Delsarte–Yudin and Cohn–Woo three-point bounds for 20 particles on the sphere S² with the Riesz repulsion 1/r²

N = 20 classical particles lie on the unit sphere in ℝ³, and r is the chord between two. The energy E sums 1/r² over all 190 pairs, and E₀ is its minimum.

Bounds are rounded outwards (lower ones down, upper ones up). The percentages that pairs and triples leave or close come from the printed bounds, and shares of the slack are rounded so that they add up.

With t = x·y = 1 − r²/2, a pair has f(t) = 1/(2 − 2t). The zonal polynomials of S² are P₁ = t, P₂ = (3t² − 1)/2, P₃ = (5t³ − 3t)/2, P₄ = (35t⁴ − 30t² + 3)/8, P₅ = (63t⁵ − 70t³ + 15t)/8, P₆ = (231t⁶ − 315t⁴ + 105t² − 5)/16, P₇ = (429t⁷ − 693t⁵ + 315t³ − 35t)/16, … By the addition theorem, each structure factor S_k = 1 + (1/10) Σ_pairs P_k(t) is a sum of squares. For h = Σ c_k P_k,
E = 200 c₀ − 10 h(1) + Σ_pairs (f − h) + 10 Σ_(k≥1) c_k S_k,
so E₀ ≥ 200 c₀ − 10 h(1) if h ≤ f and c₁, c₂, … ≥ 0.

Where should h touch f? The uniform moments are ⟨t^j⟩ = 0, 1/3, 0, 1/5, 0, 1/7, 0, … If S₁ to S_m vanished, a particle's 19 partners would have Σ t^j = 20⟨t^j⟩ − 1 = −1, 17/3, −1, 3, −1, 13/7, −1, … up to j = m. Rule m, the Gauss or Radau quadrature for these sums, puts w partners at each root t of a polynomial. As f's derivatives are nonnegative, its Hermite interpolant there is an h ≤ f. Each has c_k ≥ 0, and proves E₀ ≥ 10 Σ w f. The last column is the rule's own 1 + Σ w P_(m+1)(t), which no real configuration can make negative. All entries are calculated from the unrounded t and w.
m | polynomial | t (w) | f(t) | lower bound | S_(m+1)
1 | 19t + 1 | −1/19 (19) | 0.4750 | 90.2 | −8.4
2 | (t + 1)(27t − 7) | −1 (4.71), 7/27 (14.29) | 0.2500, 0.6750 | 108.2 | −8.6
3 | 24t² + 3t − 7 | −0.606 (9.33), 0.481 (9.67) | 0.3113, 0.9637 | 122.2 | −5.3
4 | (t + 1)(35t² − 8t − 7) | −1 (2.04), −0.347 (9.46), 0.576 (7.5) | 0.2500, 0.3711, 1.179 | 128.66 | −4.8
5 | 55t³ + 15t² − 27t − 3 | −0.801 (4.92), −0.107 (8.09), 0.635 (5.99) | 0.2777, 0.4516, 1.371 | 132.33 | −2.4
6 | (t + 1)(7t³ − 3t) | −1 (1), −0.655 (5.44), 0 (7.11), 0.655 (5.44) | 0.2500, 0.3022, 0.5000, 1.448 | 133.333 | 0
The rule for m = 7 is the same. Rule 6 has S₈ = 7.3, S₉ = 0, S₁₀ = −0.81, S₁₁ = 0, S₁₂ = 1.1. Imposing S_k ≥ 0 up to k = 22 gives 133.410.

For an explicit h of degree 6, round the nodes to −1, −0.65, −0.65, 0, 0, 0.65, 0.65 (doubled where h is tangent). Calculated unrounded and shown to 5 decimals, f's divided differences are
order 0: 0.25, 0.30303, 0.30303, 0.5, 0.5, 1.42857, 1.42857
order 1: 0.15152, 0.18365, 0.30303, 0.5, 1.42857, 4.08163
order 2: 0.09183, 0.18365, 0.30303, 1.42857, 4.08163
order 3: 0.09183, 0.18365, 0.8658, 4.08163
order 4: 0.09183, 0.52473, 2.47372
order 5: 0.26236, 1.49922
order 6: 0.74961
h = 0.25 + 0.15152(t + 1) + 0.09183(t + 1)(t + 0.65) + 0.09183(t + 1)(t + 0.65)² + 0.09183(t + 1)(t + 0.65)²t + 0.26236(t + 1)(t + 0.65)²t² + 0.74961(t + 1)(t + 0.65)²t²(t − 0.65)
= 0.5 + 0.5t + 0.36619t² + 0.23238t³ + 0.8658t⁴ + 1.49922t⁵ + 0.74961t⁶
= 0.90231 + 1.28195 P₁ + 1.09583 P₂ + 0.75927 P₃ + 0.43154 P₄ + 0.19038 P₅ + 0.05192 P₆.
Here f − h = (t + 1)(t + 0.65)²t²(t − 0.65)² f⁽⁷⁾(ξ)/5040 ≥ 0, h(1) = 4.7132 and E₀ ≥ 133.33.

Could real particles follow rule 6? Call its shells A, B, C, D. The polynomials ℓ_a = Σ ℓ_ak P_k that are 1 on shell a and 0 on the others are −0.3 P₁ − 0.7 P₃, 0.3889 − 0.1846 P₁ + 0.7778 P₂ + 1.3513 P₃, 0.2222 − 0.4 P₁ − 1.5556 P₂ − 0.9333 P₃, 0.3889 + 0.8846 P₁ + 0.7778 P₂ + 0.282 P₃. Sums of their products would be uniform averages, so a pair in shell c, at t, would carry 20 Σ ℓ_ak ℓ_bk P_k(t)/n_k − ℓ_a(1)δ_bc − ℓ_b(1)δ_ac triangles with the other sides a and b, where n_k = 1, 3, 5, 7 counts harmonics. The table uses the unrounded t and ℓ, and takes each triangle on one of its sides.
ab on c | Gram determinant | count
AA on A | −4 | 0
AB on A | −2.738 | 0
AC on A | −1 | 0
AD on A | −0.119 | 0
BB on A | −1.714 | 0
BC on A | −0.429 | 0
BD on A | 0 | 5.444
CC on A | 0 | 7.111
CD on A | −0.429 | 0
DD on A | −1.714 | 0
BB on B | −0.847 | 0.019
BC on B | 0.143 | 2.37
BD on B | 0.275 | 2.055
CC on B | 0.571 | 2.37
CD on B | 0.143 | 2.37
DD on B | −0.847 | 0.019
CC on C | 1 | 1.481
CD on C | 0.571 | 1.815
DD on C | 0.143 | 1.815
DD on D | 0.275 | 2.055
The count is positive, although a negative determinant forbids the triangle, for BB on B and DD on B.

For three distinct particles x, y, z let u = x·y, v = x·z, p = y·z − uv and q = (1 − u²)(1 − v²). The zonal polynomials of the azimuths about x become Q₀ = 1, Q₁ = p, Q₂ = 2p² − q, Q₃ = 4p³ − 3pq, Q₄ = 8p⁴ − 8p²q + q², Q₅ = 16p⁵ − 20p³q + 5pq², … Averaged over triples, M_k[i, j] = 18⟨u^i v^j Q_k⟩ + ⟨u^(i+j) (1 − u²)^k⟩ is positive semidefinite, by the same addition theorem, and the Gram determinant requires q ≥ p². A semidefinite program adds this up to total degree D, and interval arithmetic verifies its bound.
D | moments | nearest shells t (w) with w > 0.06, uncertified | lower bound | seconds
12 | 101 | …, −1 (0.7), −0.67 (5.2), −0.12 (2.8), 0.06 (4.6), 0.66 (5.4) | no gain | 1.6
14 | 146 | …, −0.24 (1.1), −0.01 (4.9), 0.16 (1.5), 0.55 (0.2), 0.66 (5.1) | 133.521 | 2.2
16 | 203 | …, −0.12 (3.2), 0.09 (3.9), 0.46 (0.3), 0.66 (4.5), 0.7 (0.6) | 133.663 | 6.6

The best of 1000 numerical descents has, numerically, the point group D3h, 4 kinds of site (6 + 6 + 6 + 2) and the Delaunay coordinations 5 (×12), 6 (×8), with t from −1 to 0.689. Its verified energy gives 133.663 ≤ E₀ ≤ 133.937. Pairs alone leave 0.39% of the upper bound. Triples close 0% of that at D = 12, 21.1% at D = 14 and 48.0% at D = 16, leaving 0.20%.

At D = 16 the gain over pairs (uncertified) falls to 95% without M₀, 48% without M₁, 63% without M₂, 57% without M₃, 64% without M₄ and 59% without M₅. It stays above 95% without q ≥ p². These tests don't cover the other constraints. S₁ to S₁₀ are 0, 0.00056, 0.00014, 0.00073, 0.00019, 0.073, 0.73, 5.4, 0.70, 0.14 in the relaxed optimum (where 0 means under 10⁻⁴) and 0, 4.8×10⁻⁵, 0.0026, 0.0078, 1.5×10⁻⁶, 0.19, 0.77, 5.0, 0.64, 0.13 in the trial. On the trial, the certificate's slack comes from penalized triangles (67%), M₁ (7%), M₂ (6%) and smaller terms (20%). No pair's slack can exceed the gap, so interval bounds on it show that a ground state has every r ≥ 0.45.